Bosons with pair hopping on the honeycomb lattice at filling 1/2

Each site of the infinite honeycomb lattice holds any number of bosons, n = b†b. A site has 3 neighbours.
H = −Σ_⟨ij⟩ K_ij + Σ u_i, with K_ij = b_i†b_j + (1/8)b_i†²b_j² + h.c. and u = n(n − 1).
Bound e, the lowest energy per site at mean density ⟨n⟩ = 1/2.

Bounds and percentage ranges are rounded outwards (lower ends down, upper ends up), and the tail's coefficients down. Gaps and other percentages come from the printed numbers.

Anderson's bound writes H as a sum of overlapping cluster Hamiltonians h, each at least its lowest level. A chemical potential handles the density: replacing u by v = u + 2.5n shifts e by 1.25. Each h conserves N = Σ n, so small N can be diagonalized (levels at or near the minimum are rounded down, to certified floors). For the tail of large N, h is bounded by a sum of one-site floors, since K_ij ≤ κ_i + κ_j with κ = (7/8)n + (1/8)n².
A bond has h = −K₁₂ + (1/3)(v₁ + v₂). On |1, 1⟩, |2, 0⟩ (symmetrized) it is [5/3, −2; −2, 25/12]. For N = 0…2 the lowest levels are 0, −0.1667, −0.136. For whole n the floor is (5/24)n² − 0.375n ≥ 0.2n − 11/30 on each end, so h ≥ 0.2N − 11/15, which is at least −0.1334 from N = 3 on. So e ≥ −1.25 + 3/2 × (−0.1667) ≥ −1.501.

For the star of bonds around a site, let h be 0.57u + 1.31n at the centre, plus the mean of 0.43u + 1.35n − 1.5K over its 3 neighbours. For N = 0…6 the lowest levels are 0, −0.087, −0.1004, −0.047, 0.071, 0.254, 0.499. For whole n the floor is 0.3825n² − 0.5725n ≥ 0.2n − 0.39 on the centre and (97/1200)n² − 0.13084n ≥ 0.2n − 0.33835 on each of 3 tips, so h ≥ 0.2N − 1.40505, which is at least −0.0051 from N = 7 on. The stars add up to H with u replaced by u + 2.66n, so e ≥ −1.33 − 0.1004 ≥ −1.431.

Trial states bound e from above. The best Gutzwiller product of one-site states that was found has probabilities P(0), P(1), … ≈ 0.584, 0.341, 0.068, 0.007, <0.001, … with |⟨b⟩| = 0.70. From its unrounded amplitudes, on-site energy 0.1847 and hopping −1.5506 give e ≤ −1.365. Products of clusters of 2 sites, holding 1/3 of the bonds, give −1.367. Those of 4 sites, holding 1/2 of the bonds, give −1.369.

In the table, a cluster's bonds first have equal weights within a class, each with its share of its ends. Then each u, n and bond gets its own weight. The chemical potential is optimized for every entry. Sectors up to the listed N are certified one by one, on symmetric states, which hold the lowest level by Perron–Frobenius. A double star is a bond and every bond that touches it. A ball of radius 2 has the sites within two steps of one, and their bonds. An asterisk means that the tail's floor is reached, so a higher N could do better. Gaps from the reweighted bounds to −1.369 are relative to T = 1.55, the size of the hopping energy in the cluster product.
clusters | sites | N ≤ | states in the largest sector | e ≥ (equal) | e ≥ (reweighted) | gap | seconds
bonds | 2 | 24 | 13 | −1.501 | −1.501 | 8.5% | 0.07
stars | 4 | 6 | 23 | −1.431 | −1.431 | 4.0% | 0.07
double stars | 6 | 11 | 756 | −1.412 | −1.410 | 2.6% | 0.5
hexagons | 6 | 9 | 185 | −1.413 | −1.413 | 2.8% | 0.1
balls of radius 2 | 10 | 17 | 116356 | −1.400 | −1.396* | 1.7% | 33

For the balls of radius 2, leaving the weights of n, of u or of the bonds unoptimized gives −1.398, −1.399 or −1.399. With all weights free, also making equivalent sites agree on every P(n) up to n = 4 adds nothing visible. Thus −1.396 ≤ e ≤ −1.369, and the Gutzwiller bound is too high by 0.25% to 2.0% of T.

With the hopping scaled by s, using reweighted double stars:
s | e ≥ | Gutzwiller e ≤ | its largest |⟨b⟩|
1/4 | −0.298 | −0.259 | 0.65
1/2 | −0.654 | −0.607 | 0.69
3/4 | −1.029 | −0.981 | 0.70
5/4 | −1.795 | −1.755 | 0.71
As e is concave in s, the true hopping energy at s = 1 is at least (−1.795 + 1.369)/0.25 = −1.704 and at most (−1.369 + 0.654)/0.5 = −1.43.